The transverse-field Ising model on an open chain of 13, at Γ = 0.5

With Pauli matrices on 13 sites, H = C − Γ Σ Xᵢ and C = Σ J ZᵢZⱼ over 12 bonds:
J = 2 on 2–3, 4–5, 9–10, 11–12
J = 1 on 3–4, 5–6, 8–9, 10–11
J = −1 on 1–2, 6–7, 7–8, 12–13
Bound the lowest energy E₀.

Bounds are rounded outwards (lower ones down, upper ones up), and the values g(b) are rounded down before they are summed. Errors come from the printed bounds.

C is least, −16, in 2 configurations, such as {3,5,9,11} down. So −16 − 13×0.5 = −22.5 ≤ E₀ ≤ −16. Give each site half of its bonds' energy, of size at most ½Σ|J|. Xᵢ anticommutes with that, so E₀ ≥ −2×√(0.5² + 0.5²) − 3×√(0.5² + 1²) − 8×√(0.5² + 1.5²) ≥ −17.418.

No off-diagonal element is positive, so E₀ ≥ min Hψ/ψ over configurations, for any ψ > 0 (Barta). Take ψ = r^(C/2) with r = 0.534. If flipping site i raises C by 2bᵢ, then Hψ/ψ = Σ g(bᵢ) with g(b) = −b/2 − 0.5×0.534ᵇ, which is at least −1.577 at b = 3, −1.143 at 2, −0.767 at 1, −0.5 at 0, −0.437 at −1, −0.754 at −2, −1.784 at −3. The worst configuration at each value of C:
C | configurations | down spins of the worst | Hψ/ψ
−16 | 2 | {3,5,9,11} | 8g(3) + 3g(2) + 2g(1) ≥ −17.579
−14 | 16 | {1,3,5,9,11} | 7g(3) + 3g(2) + 2g(1) + g(−1) ≥ −16.439
−12 | 64 | {3,5,7,9,11} | 8g(3) + 2g(1) + 2g(0) + g(−2) ≥ −15.904
−10 | 176 | {2,3,5,9,11} | 6g(3) + 3g(2) + g(1) + 2g(−1) + g(−3) ≥ −16.316
−8 | 376 | {1,5,9,11} | 5g(3) + 3g(2) + 2g(1) + g(−1) + 2g(−3) ≥ −16.853
−6 | 656 | {3,4,5,6,9,11} | 5g(3) + g(2) + 3g(1) + g(0) + g(−2) + 2g(−3) ≥ −16.151
−4 | 960 | {2,3,4,5,9,11} | 4g(3) + 3g(2) + g(1) + 2g(−1) + 3g(−3) ≥ −16.73
−2 | 1200 | {1,9,11} | 4g(3) + 2g(2) + g(1) + g(0) + g(−1) + 4g(−3) ≥ −17.434
0 | 1292 | {2…6,9,11} | 4g(3) + g(2) + g(1) + g(0) + g(−1) + g(−2) + 4g(−3) ≥ −17.045
2 | 1200 | {1,7,9,11} | 4g(3) + g(1) + g(0) + g(−1) + 2g(−2) + 4g(−3) ≥ −16.656
4 | 960 | {1,9,11,12} | 2g(3) + 2g(2) + g(0) + 3g(−1) + 5g(−3) ≥ −16.171
6 | 656 | {2…8,10,11,12} | g(3) + 2g(2) + g(1) + g(0) + 2g(−1) + 6g(−3) ≥ −16.708
8 | 376 | {1,7,8,10,11,12} | g(3) + g(2) + g(1) + g(0) + 2g(−1) + g(−2) + 6g(−3) ≥ −16.319
10 | 176 | {1,9,10,11,12} | 2g(2) + g(0) + 3g(−1) + 7g(−3) ≥ −16.585
12 | 64 | {2…12} | g(2) + 2g(0) + 2g(−1) + 8g(−3) ≥ −17.289
14 | 16 | {1,8…12} | 2g(0) + 2g(−1) + g(−2) + 8g(−3) ≥ −16.9
16 | 2 | {2…6,8…12} | 2g(−1) + 3g(−2) + 8g(−3) ≥ −17.408
So Barta's bound is E₀ ≥ −17.579.

The eigenvector certifies −16.76915 ≤ E₀ ≤ −16.76914. It has mean X ≈ 0.24, and weight ≈ 0.80 on the 2 minima of C. Optimized Barta and Rayleigh bounds, with sizes counted after symmetry, and errors from that upper end relative to the 0.76914 that it gains below −16:
  log ψ ∝ C (1 parameter): −17.566 (104%) and −16.117 (85%)
  a weight per bond (6 parameters): −17.336 (74%) and −16.268 (65%)
  + ZᵢZⱼ at distance 2 (12 parameters, 0.4 s): −16.890 (16%) and −16.543 (29%)
  + all ZᵢZⱼ (42 parameters, 0.8 s): −16.809 (5.2%) and −16.753 (2.1%)
  + any function of each bᵢ (42 parameters, 0.2 s): −16.809 (5.2%) and −16.753 (2.1%)
Minimizing ⟨H⟩ subject only to ⟨O†O⟩ ≥ 0 needs no enumeration. It gives −16.942 (22%; 133 moments) with O spanned by 1 and single Paulis, −16.942 (22%; 229 moments) with bond ZZ too and −16.7748 (0.74%; 1158 moments, 1 s) with all bond strings.

The two simple lower bounds at other fields, each retuned:
Γ | anticommutation ≥ | r | Barta ≥ | E₀ ≤
0.25 | −16.38 | 0.422 | −16.50 | −16.19
1 | −20.91 | 0.665 | −21.01 | −19.14
3 | −42.41 | 0.851 | −42.43 | −41.00
10 | −131.07 | 0.9514 | −131.08 | −130.59